Sums of squares for the gap of a 5-state chain with a matrix-product ground state

On an infinite chain with the states |0⟩, |1⟩, |2⟩, |3⟩, |4⟩, Ω has amplitudes ⋯A(s₁)A(s₂)⋯, where
A(0) = [[1,0,0], [0,2,0], [0,0,1]]
A(1) = [[2,0,0], [0,1,0], [0,0,−2]]
A(2) = [[0,2,0], [0,0,−1], [1,0,0]]
A(3) = [[0,0,1], [2,0,0], [0,2,0]]
A(4) = [[0,1,0], [0,0,1], [1,0,0]]
In H = Σhᵢ, each h projects 2 adjacent sites on the kernel of their density matrix in Ω. Bound the bulk gap Δ.

All bounds are rounded outwards (lower ones down, upper ones up). The percentage width comes from the printed bounds.

The entries of A(s₁)A(s₂) give the 2-site states that occur in Ω:
(1,1): |00⟩ + 2|01⟩ + 2|10⟩ + 4|11⟩ + 4|23⟩ + |32⟩ + |34⟩ + 2|43⟩
(1,2): 2|02⟩ + |04⟩ + 4|12⟩ + 2|14⟩ + 4|20⟩ + 2|21⟩ + 2|33⟩ + 2|40⟩ + |41⟩
(1,3): |03⟩ + 2|13⟩ − 2|22⟩ + 2|24⟩ + |30⟩ − 2|31⟩ − |42⟩ + |44⟩
(2,1): 4|03⟩ + 2|13⟩ − |22⟩ − |24⟩ + 2|30⟩ + 4|31⟩ + |42⟩ + |44⟩
(2,2): 4|00⟩ + 2|01⟩ + 2|10⟩ + |11⟩ − 2|23⟩ + 4|32⟩ + 2|34⟩ + 2|43⟩
(2,3): −2|02⟩ + 2|04⟩ − |12⟩ + |14⟩ − |20⟩ + 2|21⟩ + 2|33⟩ + |40⟩ − 2|41⟩
(3,1): |02⟩ + |04⟩ − 2|12⟩ − 2|14⟩ + |20⟩ + 2|21⟩ + 4|33⟩ + |40⟩ + 2|41⟩
(3,2): 2|03⟩ − 4|13⟩ + 2|22⟩ + |24⟩ + 4|30⟩ + 2|31⟩ + 2|42⟩ + |44⟩
(3,3): |00⟩ − 2|01⟩ − 2|10⟩ + 4|11⟩ + |23⟩ − 2|32⟩ + 2|34⟩ + |43⟩
They span 9 of 25 dimensions. Products of length 2 span all 3×3 matrices and 3 sites have exactly 9 zero-energy states. So on any longer stretch those differ only by their end indices, and Ω is the infinite chain's only one. The range of h, split into the parts P that it does not mix, is the orthogonal complement, spanned by these vectors:
P₁: |01⟩ − |10⟩; |00⟩ + |01⟩ − |32⟩ − |43⟩; |00⟩ − |10⟩ + |23⟩ + |32⟩ − 2|43⟩; 3|00⟩ − 2|01⟩ − |10⟩ − 2|11⟩ + 2|23⟩ − 3|34⟩ + 3|43⟩; 2|00⟩ − |01⟩ − 4|11⟩ + 3|23⟩ − |32⟩ + 3|34⟩ + |43⟩
P₂: |12⟩ − |14⟩ − |20⟩ + |40⟩; |02⟩ + |14⟩ − |20⟩ − |21⟩ + |33⟩; |04⟩ − |14⟩ + |20⟩ − |21⟩ − |41⟩; 2|02⟩ + |04⟩ − |12⟩ − |33⟩ + |40⟩ − |41⟩; |04⟩ + |12⟩ − |20⟩ + |21⟩ − 2|40⟩ + |41⟩; |02⟩ − |04⟩ + |12⟩ − |14⟩ − |20⟩ + 2|21⟩ − |40⟩ − |41⟩
P₃: |13⟩ + |22⟩ + |24⟩ + |42⟩ − |44⟩; |03⟩ − |30⟩ − |31⟩ + 2|42⟩; |03⟩ − |13⟩ − |22⟩ − |42⟩ − 2|44⟩; |03⟩ + 2|22⟩ − |30⟩ − 2|42⟩ + 2|44⟩; |03⟩ + |13⟩ + 2|22⟩ − 2|24⟩ + |30⟩ − 2|31⟩

The transfer map E(X) = ΣA(s)XA(s)ᵀ is [[5,5,1], [4,5,2], [2,4,5]] on X₁₁,X₂₂,X₃₃ and [[4,−1,2], [4,0,0], [3,2,−3]] on X₁₂,X₂₃,X₃₁ (likewise transposed). From (x − 11)(x² − 4x + 1)(x³ − x² − 14x − 4)² = 0 its top eigenvalue is λ = 11, with left eigenvector L = diag(14, 17, 8) and right R = diag(1, 1, 1). The next in modulus is 4.39, so the correlation length is 1.09.

One site has density matrix [[90,46,0,0,0], [46,105,0,0,0], [0,0,81,0,19], [0,0,0,114,0], [0,0,19,0,39]]/429. A single mode Σₓe^(ikx)(Oₓ − ⟨O⟩)Ω is orthogonal to Ω, so Δ is at most its energy f/S, where f and S are the Fourier sums over all x of ⟨O₀†HOₓ⟩ and of the connected Cₓ = ⟨O₀†Oₓ⟩. Cₓ and S come from unrounded values. The 9 best distinct bounds from the |s⟩⟨t| (all of these have ⟨O⟩ = 0), with k the best multiple of π/2 or π/3 for each O:
O | C₀, C₁, C₂ | f | k | S | Δ ≤
|0⟩⟨4| | 1/11, 70/4719, 0.00844 | 0.1172 + 0.009923 cos k | 0 | 509/3419 | 0.854
|1⟩⟨2| | 27/143, 46/4719, 0.00694 | 0.198 − 0.00699 cos k | 0 | 0.229 | 0.835
|1⟩⟨3| | 38/143, 16/4719, 0.00855 | 0.2727 − 0.007426 cos k | 0 | 0.2963 | 0.896
|1⟩⟨4| | 1/11, −38/4719, 0.00886 | 0.09184 − 0.01270 cos k | 0 | 0.09669 | 0.819
|2⟩⟨0| | 30/143, 14/429, 4/4719 | 0.2420 + 0.01578 cos k | 0 | 0.2774 | 0.930
|3⟩⟨0| | 30/143, 214/4719, 0.0133 | 0.1981 + 0.003903 cos k | 0 | 997/2893 | 0.587
|3⟩⟨1| | 35/143, 16/4719, 0.00855 | 0.2341 − 0.01857 cos k | 0 | 0.2753 | 0.783
|3⟩⟨2| | 27/143, −32/1573, 98/17303 | 0.176 − 0.0189 cos k | π | 0.246 | 0.793
|3⟩⟨4| | 1/11, 112/4719, 62/17303 | 0.08623 + 0.01898 cos k | 0 | 0.1533 | 0.687
Optimizing a plane wave of one tensor B that replaces the A's on 1, 2, 3 sites (36, 180, 900 parameters, 6 s) gives Δ ≤ 0.162, 0.146, 0.145 at k = 0.

Lower bounds. Let εₘ be the least nonzero level of m consecutive terms with open ends. Terms more than 1 apart commute, so their products are ≥ 0, and ‖h‖ ≤ 1. Squaring the block and adding its translates, as Knabe did, then gives Δ ≥ (mεₘ − 1)/(m − 1), which no length below makes positive. More flexibly, a semidefinite program makes Σᵢⱼhᵢhⱼ/(m − |i − j|) − γΣhᵢ/m + Y⊗1 − 1⊗Y ≥ 0 on the block, where Y acts on the excited states of m − 1 terms, within each class of strings that they connect. Over all translates Y cancels and only distant products are missing, so H² ≥ γH and Δ ≥ γ.
m | largest matrix | εₘ ≥ | unknowns in Y | γ | seconds
2 | 42 | 0.1054 | 51 | fails (≈ −0.36) | 0.06
3 | 209 | 0.1346 | 2301 | 0.113 | 6

What mattered at m = 3. Each version of that inequality is limited by a worst block state (uncertified), whose products at distance 0, 1, … add up to about the best γ, in units of its energy. With Y = 0 it has 29, 52, 19% of its energy on successive terms, whereas Y forces equal shares.
version | % of its energy in the leading parts of h | products by distance | γ
Y = 0 | P₁: 41, P₂: 34, P₃: 25 | 1.000, −1.285, 0.046 | none
no products beyond distance 1 | P₂: 37, P₁: 33, P₃: 30 | 1.000, −1.117 | none
full | P₂: 39, P₁: 31, P₃: 30 | 1.000, −0.951, 0.064 | 0.113
The best trial state puts 32, 41, 27% of its energy in P₁, P₂, P₃.

So 0.113 ≤ Δ ≤ 0.145, a width of 22% of the upper bound. A ring of 6 sites has gap 0.143 (uncertified).